Ising model on the honeycomb bilayer, with J₁, J₁′, J₂, J₄ and J₄′

The infinite honeycomb bilayer consists of the integer points (x, y, z) with z = 0 or 1 and x − y not divisible by 3, with metric R² = x² + xy + y² + z². Each site has a spin σ = ±1, and H = Σ J σᵢσⱼ, counting each pair once, with couplings labelled by symmetry class.

class | R² | example | pairs per site
1 | 1 | (1,0,0) to (0,1,0), Δz = 0 | 3/2
1′ | 1 | (1,0,0) to (1,0,1), Δz = ±1 | 1/2
2 | 2 | (0,1,0) to (1,0,1) | 3/2
4 | 4 | (0,1,0) to (2,0,1), Δz = ±1 | 3
4′ | 4 | (−1,0,0) to (1,0,0), Δz = 0 | 3/2

Bound the ground-state energy per site, E₀, for (J₁, J₁′, J₂, J₄, J₄′) = (4, −1, 1, 1, −4), (−8, 7, 8, −3, 8), (8, −3, −4, −4, −9) and (−5, 3, 2, −2, −1).

With spatial averages C = ⟨σᵢσⱼ⟩, the energy per site is E = (3/2)J₁C₁ + (1/2)J₁′C₁′ + (3/2)J₂C₂ + 3J₄C₄ + (3/2)J₄′C₄′. An inequality that holds in every state of a small cluster can be averaged over all the cluster's symmetry images. That makes it a linear constraint on these moments in any configuration, periodic or not. Below, a, b, c, … are the values on a cluster's sites, in order, and brackets give the classes of their pairs. Each step adds a constraint that the last optimum violates, and minimizes E again. The steps were picked from a wider search, with the final certificate known.

For (4, −1, 1, 1, −4), E = 6C₁ − (1/2)C₁′ + (3/2)C₂ + 3C₄ − 6C₄′. Term by term, E ≥ −17 at the moments (C₁, C₁′, C₂, C₄, C₄′) = (−1, 1, −1, −1, 1).
On the triangle a (1,0,0), b (0,1,0), c (2,0,1) [ab in class 1; ac in 2; bc in 4], ⟨(a+b+c)²⟩ = 3 + 2C₁ + 2C₂ + 2C₄ ≥ 1, as the sum is odd, so L₁ = 1 + C₁ + C₂ + C₄ ≥ 0. It was −2 at the last optimum; now linear programming gives E ≥ −14 at (−1, 1, 1, −1, 1).
On the triangle a (−1,0,0), b (1,0,0), c (0,1,1) [bc in 2; ac in 4; ab in 4′], (a−b+c)² ≥ 1 gives L₂ = 1 − C₂ + C₄ − C₄′ ≥ 0. It was −2; now E ≥ −25/2 at (−1, 1, 0, 0, 1).
On (1,0,0), (0,1,0), (1,0,1) [ab in 1; ac in 1′; bc in 2], (a+b−c)² ≥ 1 gives L₃ = 1 + C₁ − C₁′ − C₂ ≥ 0. It was −1; now E ≥ −12 at (−1, 0, 0, 0, 1).
On a (0,2,0), b (2,0,0), c (1,0,0), d (0,1,0) [bc, cd, da in 1; ab in 4′], one of a = b, b ≠ c, c ≠ d, d ≠ a must fail. Their failure rates obey (1 − C₄′)/2 + 3(1 + C₁)/2 ≥ 1, or L₄ = 2 + 3C₁ − C₄′ ≥ 0. It was −2; now E ≥ −10 at (−1/3, 1, −1/3, −1/3, 1).
The certificate is E + 10 = (9/4)L₁ + (3/4)L₂ + (5/4)L₄ + (1/2)(1 − C₁′) + 4(1 − C₄′), in which no term is negative. From above, a search of periodic cells suggests σ = −1 only where x + y ≡ 0 mod 2 (8-site cell). Per cell 8 of 12, 0 of 4, 8 of 12, 16 of 24 and 0 of 12 pairs are antiparallel, which matches the optimum, so E₀ = −10.
Relative to the ordering energy (a uniformly random configuration’s energy minus this one’s), 10, the gap went 70%, 40%, 25%, 20%, 0, and dropping one constraint reopens it to 30% (L₁), 6.7% (L₂) or 20% (L₄). For general couplings the multipliers are (3J₂ + 6J₄)/4 on L₁, (6J₄ − 3J₂)/4 on L₂, (2J₁ − J₂ − 2J₄)/4 on L₄, −J₁′/2 on (1 − C₁′) and (2J₂ − J₁ − 2J₄ − 3J₄′)/2 on (1 − C₄′). Varying J₄ alone, the proof holds for 1/2 ≤ J₄ ≤ 7/2.

For (−8, 7, 8, −3, 8), E = −12C₁ + (7/2)C₁′ + 12C₂ − 9C₄ + 12C₄′. With L₁ to L₄, E ≥ −97/2 at (1, −1, −1, 1, −1).
On the sites of L₁, (a−b+c)² ≥ 1 gives L₅ = 1 − C₁ + C₂ − C₄ ≥ 0. It was −2; now E ≥ −61/2 at (1, −1, −1, −1, −1).
On the sites of L₂, (a+b+c)² ≥ 1 gives L₆ = 1 + C₂ + C₄ + C₄′ ≥ 0. It was −2; now E ≥ −55/2 at (1, −1, 0, 0, −1).
On the sites of L₃, (a−b+c)² ≥ 1 gives L₇ = 1 − C₁ + C₁′ − C₂ ≥ 0. It was −1; now E ≥ −53/2 at (1/3, −1, −1/3, 1/3, −1).
The certificate is E + 53/2 = 11L₅ + 2L₆ + L₇ + (5/2)(1 + C₁′) + 10(1 + C₄′). Take σ = −1 only where x − y + 2z ≡ 0, 1, 2 mod 6 (8-site cell). Per cell 4 of 12, 4 of 4, 8 of 12, 8 of 24 and 12 of 12 pairs are antiparallel, which matches the optimum, so E₀ = −53/2.
Relative to the ordering energy, 53/2, the gap went 83%, 15%, 3.8%, 0, and dropping one constraint reopens it to 83% (L₅), 15% (L₆) or 3.8% (L₇). As C₁ = 1/3 − (1/3)L₅ − (1/3)L₆ − (2/3)L₇ + (2/3)(1 + C₁′) + (1/3)(1 + C₄′), any configuration within ε of E₀ has 1/3 − (2/3)ε ≤ C₁ ≤ 1/3 + (4/15)ε.

For (8, −3, −4, −4, −9), E = 12C₁ − (3/2)C₁′ − 6C₂ − 12C₄ − (27/2)C₄′. With L₁ to L₇, E ≥ −35 at (−1/3, −1/3, 1, 1, 1).
On the sites of L₁, (a+b−c)² ≥ 1 gives L₈ = 1 + C₁ − C₂ − C₄ ≥ 0. It was −4/3; now E ≥ −29 at (−1/3, 1, −1/3, 1, 1).
On the sites of L₂, (b+c−a)² ≥ 1 gives L₉ = 1 + C₂ − C₄ − C₄′ ≥ 0. It was −4/3; now E ≥ −24 at (−1/3, 1/3, 1/3, 1/3, 1).
On a (1,0,0), b (2,0,0), c (0,1,0), d (1,2,0), e (2,0,1), f (0,1,1) [ab, ac in 1; be, cf in 1′; ae, af in 2; bc, bd, cd, ef in a further class 3, with R² = 3; bf, ce, de, df in 4; ad in 4′], ⟨(2a+b+c−d−e−f)²⟩ = 9 + 8C₁ − 4C₁′ − 8C₂ − 4C₄′ ≥ 1, so L₁₀ = 2 + 2C₁ − C₁′ − 2C₂ − C₄′ ≥ 0. It was −2/3; now E ≥ −23 at (−1/3, −1/3, 1/3, 1/3, 1).
On a (1,−1,0), b (1,0,0), c (2,0,0), d (−1,1,0), e (0,1,0), f (0,2,0), g (1,0,1), k (0,1,1), add these lines, whose means follow the arrows:
  4gk + 3(ab + bc + de + ef) → 16C₁
  −2(bg + ek) → −4C₁′
  −2(ag + bk + cg + dk + eg + fk) → −12C₂
  −2(ak + ck + dg + fg) → −8C₄
  −2(ad + cf) → −4C₄′
  2(ac + df) − (ae + bd + bf + ce) → 0, in class 3
Over 2⁸ states the least sum is −12, so L₁₁ = 3 + 4C₁ − C₁′ − 3C₂ − 2C₄ − C₄′ ≥ 0. It was −2/3; now E ≥ −22 at (−1/3, −1, 1/3, 1/3, 1).
The certificate is E + 22 = (4/3)L₇ + (16/3)L₉ + (10/3)L₁₁ + (1/2)(1 + C₁′) + (29/6)(1 − C₄′). Take σ = −1 only where x + y + z ≡ 0 mod 2 (8-site cell). Per cell 8 of 12, 4 of 4, 4 of 12, 8 of 24 and 0 of 12 pairs are antiparallel, which matches the optimum, so E₀ = −22.
Relative to the ordering energy, 22, the gap went 59%, 32%, 9.1%, 4.5%, 0, and dropping one constraint reopens it to 23% (L₉) or 4.5% (L₁₁). Dropping just L₇ costs nothing. For general couplings the multipliers are (−5J₁ − 4J₂ − 8J₄)/6 on L₇, (J₂ − J₁ − 7J₄)/3 on L₉, (J₁ − J₂ − 2J₄)/6 on L₁₁, (2J₁ + J₁′ + J₂ + 2J₄)/2 on (1 + C₁′) and (J₁ − J₂ + 16J₄ − 9J₄′)/6 on (1 − C₄′). Varying J₁′ alone, the proof holds for J₁′ ≥ −4. Below −4 the structure is beaten by σ = +1 everywhere, with moments (1, 1, 1, 1, 1).

For (−5, 3, 2, −2, −1), E = −(15/2)C₁ + (3/2)C₁′ + 3C₂ − 6C₄ − (3/2)C₄′. With L₁ to L₁₁, E ≥ −21/2 at (1, 1, 1, 1, 1).
The certificate is E + 21/2 = (9/2)L₅ + (3/2)L₇ + (3/2)(1 − C₁) + (3/2)(1 − C₄) + (3/2)(1 − C₄′). Take σ = +1 everywhere. Per cell 0 of 6, 0 of 2, 0 of 6, 0 of 12 and 0 of 6 pairs are antiparallel, which matches the optimum, so E₀ = −21/2.
Relative to the ordering energy, 21/2, dropping one constraint reopens the gap to 57% (L₅) or 29% (L₇). As C₂ = 1 + L₅ − (1 − C₁) − (1 − C₄), and C₂ ≤ 1 always, any configuration within ε of E₀ has 1 − (2/3)ε ≤ C₂ ≤ 1.

The searches whose results were kept took 0.09 s, with candidate clusters and inequalities already listed.